Five electrons on a sphere

Five electrons move on a continuous sphere of radius R = 0.2 bohr. In units of R and ħ²/mR², and with angular momenta l, H = Σ½lᵢ² + ΣV over ten pairs, with V = 0.2/r along the chord r. E is the lowest level of symmetry ⁴G°.

Bounds are rounded outwards (lower ones down, upper ones up). Gaps come from the printed numbers.

Shells l = 0, 1, 2, 3, … have energies 0, 1, 3, 6, … This symmetry first occurs in the configuration sp³d, and has 1, 1, 1, 3, 6, 14, 2, … multiplets at kinetic energies 6, 7, 8, 9, 10, 11, 12, … So r ≤ 2 gives E ≥ 6 + 10 × 0.1 = 7.

In Legendre polynomials 1/r = ΣPₖ and r = 4/3 − (4/5)P₁ − (4/21)P₂ − (4/45)P₃ − … By exchange symmetry and angular momentum J, that state and the first of some other symmetries have these numbers of pairs.
pair | J | ⟨1/r⟩ = ⟨P₀⟩ + ⟨P₁⟩ + … | ⟨r⟩ | ⁴G° | ⁶D° | ²Gᵉ | ⁴Fᵉ
s², symmetric | 0 | 1 | 4/3 | 0 | 0 | 1 | 1
sp, antisymmetric | 1 | 1 − 1/3 = 2/3 | 8/5 | 5/2 | 3 | 3 | 3
sp, symmetric | 1 | 1 + 1/3 = 4/3 | 16/15 | 1/2 | 0 | 1 | 1
sd, antisymmetric | 2 | 1 + 0 − 1/5 = 4/5 | 48/35 | 1 | 1 | 3/2 | 3/2
sd, symmetric | 2 | 1 + 0 + 1/5 = 6/5 | 136/105 | 0 | 0 | 1/2 | 1/2
p², antisymmetric | 1 | 1 + 0 − 1/5 = 4/5 | 48/35 | 3/2 | 3 | 0 | 1
p², symmetric | 2 | 1 + 0 + 1/25 = 26/25 | 232/175 | 3/2 | 0 | 1 | 0
pd, antisymmetric | 1 | 1 − 1/15 + 1/5 − 9/35 = 92/105 | 48/35 | 0 | 3/5 | 0 | 0
pd, antisymmetric | 2 | 1 + 1/5 − 1/5 − 3/35 = 32/35 | 128/105 | 2/3 | 1 | 0 | 2/3
pd, antisymmetric | 3 | 1 − 2/5 + 2/35 − 3/245 = 158/245 | 1208/735 | 11/6 | 7/5 | 3/2 | 4/3
pd, symmetric | 3 | 1 + 2/5 + 2/35 + 3/245 = 72/49 | 736/735 | 1/2 | 0 | 1/2 | 0
For ⁴G°, first order is 6 + 0.2 × (1.6667 + 0.6667 + 0.8000 + 1.2000 + 1.5600 + 0.6095 + 1.1823 + 0.7347), so E ≤ 7.684. Bazley's V ≥ Π(ΠV⁻¹Π)⁻¹Π, with Π projecting on this configuration, puts 1/⟨r⟩ for ⟨1/r⟩, giving 6 + 0.2 × (1.5625 + 0.4688 + 0.7292 + 1.0938 + 1.1315 + 0.5469 + 1.1155 + 0.4993) ≈ 7.430, but the untouched levels start at 7, so only that much is proved.

Projecting V + c on all products under a kinetic cut leaves the others above cut − 10c. For example 1/(V + 1.5) ≈ 0.594 − 0.0554P₁ − 0.0451P₂ − 0.0379P₃ − … Against Rayleigh–Ritz there, relative to the Coulomb shift 1.67:
cut | multiplets | c | lower | upper | gap | time
9 | 3 | 0.1 | 7.512 | 7.679 | 10% | 20 ms
11 | 12 | 0.3 | 7.582 | 7.674 | 5.5% | 50 ms
14 | 38 | 0.6 | 7.612 | 7.670 | 3.5% | 0.12 s
16 | 83 | 0.8 | 7.620 | 7.669 | 2.9% | 0.22 s
19 | 171 | 1.1 | 7.631 | 7.668 | 2.2% | 0.46 s
23 | 431 | 1.5 | 7.637 | 7.667 | 1.8% | 1.7 s
At the last cut c = 0 would give 7.607. Altogether 7.637 ≤ E ≤ 7.667. In the trial state's main configurations, the projected (and trial) state has weight 0.995 (0.994) in sp³d, 0.002 (0.002) in s²pd² and 0.001 (0.001) in s²p²f, and its pairs average P₁ ≈ −0.117 (−0.118), P₂ ≈ −0.048 (−0.049) and P₃ ≈ −0.008 (−0.008).

The same method encloses those other symmetries' lowest levels.
symmetry | first in | first order | lowest level | against E
⁶D° | sp³d | 6 + 0.2 × (2.0000 + 0.8000 + 2.4000 + 0.5257 + 0.9143 + 0.9029) ≈ 7.509 | [7.5032, 7.5054] | 0.1316 to 0.1638 below
²Gᵉ | s²p²d | 5 + 0.2 × (1.0000 + 2.0000 + 1.3333 + 1.2000 + 0.6000 + 1.0400 + 0.9673 + 0.7347) ≈ 6.775 | [6.701, 6.755] | 0.882 to 0.966 below
⁴Fᵉ | s²p²d | 5 + 0.2 × (1.0000 + 2.0000 + 1.3333 + 1.2000 + 0.6000 + 0.8000 + 0.6095 + 0.8599) ≈ 6.681 | [6.630, 6.666] | 0.971 to 1.037 below